Gap of an XYZ ferromagnet at its factorizing field on the martini lattice

Spins ½ sit on the martini lattice, a honeycomb with every second site replaced by a triangle (each triangle site has 2 triangle bonds and 1 linking bond; each lone site has 3 linking bonds). H sums a term h over the bonds: P + (3/2)Q on triangle bonds and P + Q on linking bonds, where P projects on 3|↑↑⟩ − 4|↓↓⟩ and Q on the singlet. Bound the least nonzero level Δ in the limit of large tori.

All bounds are rounded outwards (lower ones down, upper ones up). The percentage width comes from the printed bounds.

In Pauli matrices, h = 5/8 − (123/200)XX′ − (27/200)YY′ − (1/8)ZZ′ − (7/100)(Z + Z′) on triangle bonds and h = 1/2 − (49/100)XX′ − (1/100)YY′ − (7/100)(Z + Z′) on linking bonds. The two uniform products of |↑⟩ ± (√3/2)|↓⟩ have zero energy, and overlap by 1/7 per site.

Upper bounds. Call one ground state's spin 0 and the orthogonal spin 1. Then h on triangle bonds gives 01 the energy 123/100 and 11 the energy 1/25, with amplitude −27/100 for 01 ↔ 10 and −2√3/25 for 01 ↔ 11; h on linking bonds gives 01 the energy 49/50 and 11 the energy 1/25, with amplitude −1/50 for 01 ↔ 10 and −2√3/25 for 01 ↔ 11. Waves of a few flips become orthogonal to both ground states on large tori. One flip spread evenly over all sites costs 3/2 × 24/25 + 3/2 × 24/25 = 72/25. The normalized uniform waves of one flip on triangle sites, one flip on lone sites, two on triangle bonds and two on linking bonds have the matrix [[29/10,−√3/50,−4√3/25,−2√3/25], [−√3/50,147/50,0,−6/25], [−4√3/25,0,98/25,0], [−2√3/25,−6/25,0,223/50]], whose lowest level gives Δ ≤ 2.80. Bloch waves of all configurations within 1, 2, 3 moves of one flip (10, 29, 97 per cell, 0.06 s) give 2.80, 2.72, 2.70, and 43.4% of the best one's weight is on single flips. Allowing up to 5 moves gains nothing in the first 3 digits.

Lower bounds come from H² ≥ γH. In H², products of disjoint bonds are ≥ 0, and adjacent ones obey {h,h′} ≥ −c(h + h′), with c set by the worse parity sector of three spins:
linking then linking, on ↑↑↑, ↓↓↑, ↓↑↓, ↑↓↓: h + h′ = [[36,−24,0,−24], [−24,57,−25,0], [0,−25,50,−25], [−24,0,−25,57]]/50, {h,h′} = [[648,−1032,1200,−1032], [−1032,1600,−1425,1201], [1200,−1425,1250,−1425], [−1032,1201,−1425,1600]]/2500, c = 7/50
linking then triangle, on ↓↑↑, ↑↓↑, ↑↑↓, ↓↓↓: h + h′ = [[86,−50,0,−48], [−50,125,−75,0], [0,−75,111,−48], [−48,0,−48,128]]/100, {h,h′} = [[1800,−2775,3027,−2736], [−2775,3750,−3225,3000], [3027,−3225,2700,−3336], [−2736,3000,−3336,4096]]/5000, c = 0.1681 ≤ 0.169
triangle then triangle, on ↓↑↑, ↑↓↑, ↑↑↓, ↓↓↓: h + h′ = [[111,−75,0,−48], [−75,150,−75,0], [0,−75,111,−48], [−48,0,−48,128]]/100, {h,h′} = [[5400,−8325,7929,−6672], [−8325,11250,−8325,7200], [7929,−8325,5400,−6672], [−6672,7200,−6672,8192]]/10000, c = 0.2278 ≤ 0.228
Also h ≤ h² ≤ (3/2)h on triangle bonds and h² = h on linking bonds. So the weakest bonds, the triangle ones, are left with γ = 1 − 2 × 0.169 − 2 × 0.228, and Δ ≥ 0.206.

Knabe's argument squares the star of bonds at each site, which counts each adjacent pair once and each h² twice. The star of 3 at triangle sites has gap ≥ 0.96 and the star of 3 at lone sites has gap (75 − √821)/50 ≥ 0.926. Then the weakest bonds, the triangle ones, are left with γ = 0.96 + 0.96 − 3/2, and Δ ≥ 0.42.
The triangles of bonds have gap 43/25. Square each instead, correct the count of h², and pay c for the adjacent pairs left over. Then the weakest bonds, the linking ones, are left with γ = 1 − 2 × 0.169 − 2 × 0.14, and Δ ≥ 0.382.

A semidefinite program instead splits H² − γH, sharing out its nearby products and each P and Q among clusters so that every cluster's operator is ≥ 0:
clusters added | shapes so far | unknown weights | Δ ≥ | seconds
three connected sites | 3 | 8 | 0.655 | 0.03
a site with its neighbours and all their mutual bonds | 5 | 21 | 0.892 | 0.05
all connected sets of 4 | 7 | 36 | 0.892 | 0.08
all connected sets of 5 | 12 | 95 | 0.905 | 0.2
Without the products of disjoint bonds, the last row would give 0.896.

So 0.905 ≤ Δ ≤ 2.70, a width of 66% of the upper bound.